A correlation in the two-species Widom–Rowlinson gas on the square–octagon lattice

The infinite square–octagon lattice has sites A, B, C and D in each cell (x,y). The bonds are A–B, A–C, A–D(0,−1), B–C(−1,0), B–D, C–D and their translates, where a bare letter means cell 0. Each site is empty (0, with n = 0) or holds a particle a or b (n = 1). cᵢⱼ is 1 for two particles of different species and otherwise 0. The Boltzmann weight has a factor (1 − cᵢⱼ) for each bond and (1/2)^nᵢ for each site. Bound ⟨nᵢnⱼ⟩ on sites B and C, averaged over the lattice's symmetries, in any periodic Gibbs state.

Bounds are rounded outwards (lower ones down, upper ones up), and the gaps between them come from the printed numbers.

Averaging over lattice symmetries and permuting the species keeps a state Gibbs. In a Gibbs state any finite set of free sites has Boltzmann probabilities given its boundary (the Dobrushin–Lanford–Ruelle equations), but the boundary's distribution is unknown. So any quantity's average lies between its least and greatest conditional mean, and terms that average to zero by symmetry may be added to it first. The tables give these conditional means, with one boundary state for each distinct row of means, and in each ⟨X⟩ is the wanted average. Boundary states that break an exclusion, or leave the free sites no allowed state, cannot occur and are left out.

Let site 0 = A be free, with the boundary 1 = B, 2 = C, 3 = D(0,−1). Take X = n₁n₂, Y = n₀ and V = (n₁ + n₂)/2. By symmetry ⟨Y⟩ = ⟨V⟩.
boundary | odds 0:a:b | X | Y | V | X + (6/7)(Y − V)
000 | 2:1:1 | 0 | 1/2 | 0 | 3/7
00a | 2:1:0 | 0 | 1/3 | 0 | 0.286
0a0 | 2:1:0 | 0 | 1/3 | 1/2 | −0.143
0ab | 1:0:0 | 0 | 0 | 1/2 | −0.429
aa0 | 2:1:0 | 1 | 1/3 | 1 | 3/7
aab | 1:0:0 | 1 | 0 | 1 | 0.143
X is least at 000, 00a and two other rows, so ⟨X⟩ ≥ 0. X + (6/7)(Y − V) is greatest at 000 and aa0, so ⟨X⟩ ≤ 3/7.

Let sites 0 = A and 1 = B be free, with the boundary 2 = C, 3 = D(0,−1), 4 = C(−1,0), 5 = D. Take X = (n₀n₅ + n₁n₂)/2, Y = (n₀ + n₁)/2 and V = (n₂ + n₅)/2. By symmetry ⟨Y⟩ = ⟨V⟩.
boundary | odds 00:0a:0b:a0:aa:b0:bb | X | Y | V | X + (2/5)(Y − V)
0000 | 4:2:2:2:1:2:1 | 0 | 3/7 | 0 | 0.171
000a | 4:2:0:2:1:2:0 | 5/22 | 4/11 | 1/2 | 19/110
00a0 | 4:2:0:2:1:2:0 | 0 | 4/11 | 0 | 0.145
00ab | 2:0:0:1:0:1:0 | 1/4 | 1/4 | 1/2 | 0.150
0a0a | 4:2:0:2:1:0:0 | 1/6 | 1/3 | 1/2 | 0.100
0a0b | 2:0:1:1:0:0:0 | 1/8 | 1/4 | 1/2 | 0.025
0aa0 | 4:2:0:2:1:0:0 | 0 | 1/3 | 0 | 0.133
0aab | 2:0:0:1:0:0:0 | 1/6 | 1/6 | 1/2 | 0.033
0ab0 | 2:0:1:1:0:0:0 | 0 | 1/4 | 0 | 0.100
a00a | 4:2:0:2:1:0:0 | 1/3 | 1/3 | 1 | 0.067
a0ba | 2:0:0:1:0:0:0 | 1/6 | 1/6 | 1 | −0.167
abba | 1:0:0:0:0:0:0 | 0 | 0 | 1 | −0.400
X is least at 0000, 00a0 and three other rows, so ⟨X⟩ ≥ 0. X + (2/5)(Y − V) is greatest at 000a, so ⟨X⟩ ≤ 19/110.

Let sites 0 = A, 1 = B and 2 = C be free, with the boundary 3 = D(0,−1), 4 = C(−1,0), 5 = D, 6 = B(1,0). Take X = n₀n₅, Y = n₁n₂, V = n₀ and W = (n₄ + n₆)/2. By symmetry ⟨X⟩ = ⟨Y⟩ and ⟨V⟩ = ⟨W⟩.
boundary | X | Y | V | W | X − (7/10)(X − Y) − (1/10)(V − W) | X − (17/22)(X − Y)
0000 | 0 | 1/5 | 9/25 | 0 | 0.104 | 0.155
000a | 0 | 5/39 | 5/13 | 1/2 | 0.101 | 0.099
00a0 | 13/31 | 3/31 | 13/31 | 0 | 0.152 | 58/341
00aa | 13/31 | 3/31 | 13/31 | 1/2 | 0.202 | 58/341
00ab | 5/11 | 0 | 5/11 | 1/2 | 0.141 | 0.103
0a0a | 0 | 3/31 | 13/31 | 1 | 0.126 | 0.075
0a0b | 0 | 1/15 | 2/5 | 1 | 0.107 | 0.052
0aaa | 13/31 | 3/31 | 13/31 | 1 | 0.252 | 58/341
0aab | 5/11 | 0 | 5/11 | 1 | 0.191 | 0.103
0aba | 1/2 | 0 | 1/2 | 1 | 0.200 | 0.114
a000 | 0 | 9/41 | 9/41 | 0 | 0.132 | 0.170
a00a | 0 | 5/33 | 3/11 | 1/2 | 0.129 | 0.117
a00b | 0 | 2/15 | 1/5 | 1/2 | 0.123 | 0.103
a0a0 | 1/3 | 1/9 | 1/3 | 0 | 0.144 | 0.162
a0aa | 1/3 | 1/9 | 1/3 | 1/2 | 0.194 | 0.162
a0ab | 1/3 | 0 | 1/3 | 1/2 | 0.117 | 0.076
a0b0 | 2/11 | 1/11 | 2/11 | 0 | 1/10 | 0.112
a0ba | 1/4 | 0 | 1/4 | 1/2 | 1/10 | 0.057
a0bb | 2/11 | 1/11 | 2/11 | 1/2 | 0.150 | 0.112
aa0a | 0 | 1/9 | 1/3 | 1 | 0.144 | 0.086
aa0b | 0 | 1/12 | 1/4 | 1 | 0.133 | 0.064
aaaa | 1/3 | 1/9 | 1/3 | 1 | 0.244 | 0.162
aaab | 1/3 | 0 | 1/3 | 1 | 0.167 | 0.076
aabb | 1/4 | 0 | 1/4 | 1 | 0.150 | 0.057
ab0b | 0 | 1/11 | 2/11 | 1 | 0.145 | 0.070
abbb | 2/11 | 1/11 | 2/11 | 1 | 0.200 | 0.112
X − (7/10)(X − Y) − (1/10)(V − W) is least at a0b0 and a0ba, so ⟨X⟩ ≥ 1/10. X − (17/22)(X − Y) is greatest at 00a0, 00aa and 0aaa, so ⟨X⟩ ≤ 58/341.

Using every such identity gives a linear program for the boundary states' probabilities. Each row below adds one set of free sites, which replaces any that it contains. Gaps are relative to |⟨nᵢnⱼ⟩|, which is 0.130 at the last row's midpoint.
region added | unknowns | ⟨nᵢnⱼ⟩ ≥ | ⟨nᵢnⱼ⟩ ≤ | gap | time
each single site | 10 | 0.000 | 0.429 | 330% | <0.01 s
D(0,−1), A | 17 | 0.000 | 0.392 | 302% | <0.01 s
A, B | 36 | 0.062 | 0.149 | 67% | 0.01 s
A, B, C | 45 | 0.120 | 0.144 | 18% | 0.02 s
B(0,−1), D(0,−1), A | 123 | 0.125 | 0.144 | 15% | 0.05 s
A, B, C, D | 108 | 0.125 | 0.144 | 15% | 0.04 s
A, B, C, D, A(0,1) | 70 | 0.1268 | 0.1337 | 5.3% | 0.04 s
D(0,−1), A, B, C, D, A(0,1) | 116 | 0.1284 | 0.1337 | 4.1% | 0.2 s
A, B, C, D, A(0,1), B(0,1), C(0,1) | 321 | 0.1289 | 0.1313 | 1.8% | 2 s

In row 7, the range is [0.0819, 0.1927] from one region and its own symmetries alone, [0.1259, 0.1341] with identities between single sites and [0.1268, 0.1337] with those between pairs. The largest shifts, in total variation, that each neighbour alone can cause in a site's distribution sum to as much as 3×1/3 = 1.00, so Dobrushin's criterion does not apply. With the weight (1/2)^(nᵢ) changed to w^(nᵢ), row 7 gives [0.0498, 0.0505] at w = 1/5, [0.0871, 0.0897] at w = 1/3, [0.1598, 0.1735] at w = 2/3 and [0.1825, 0.2032] at w = 4/5.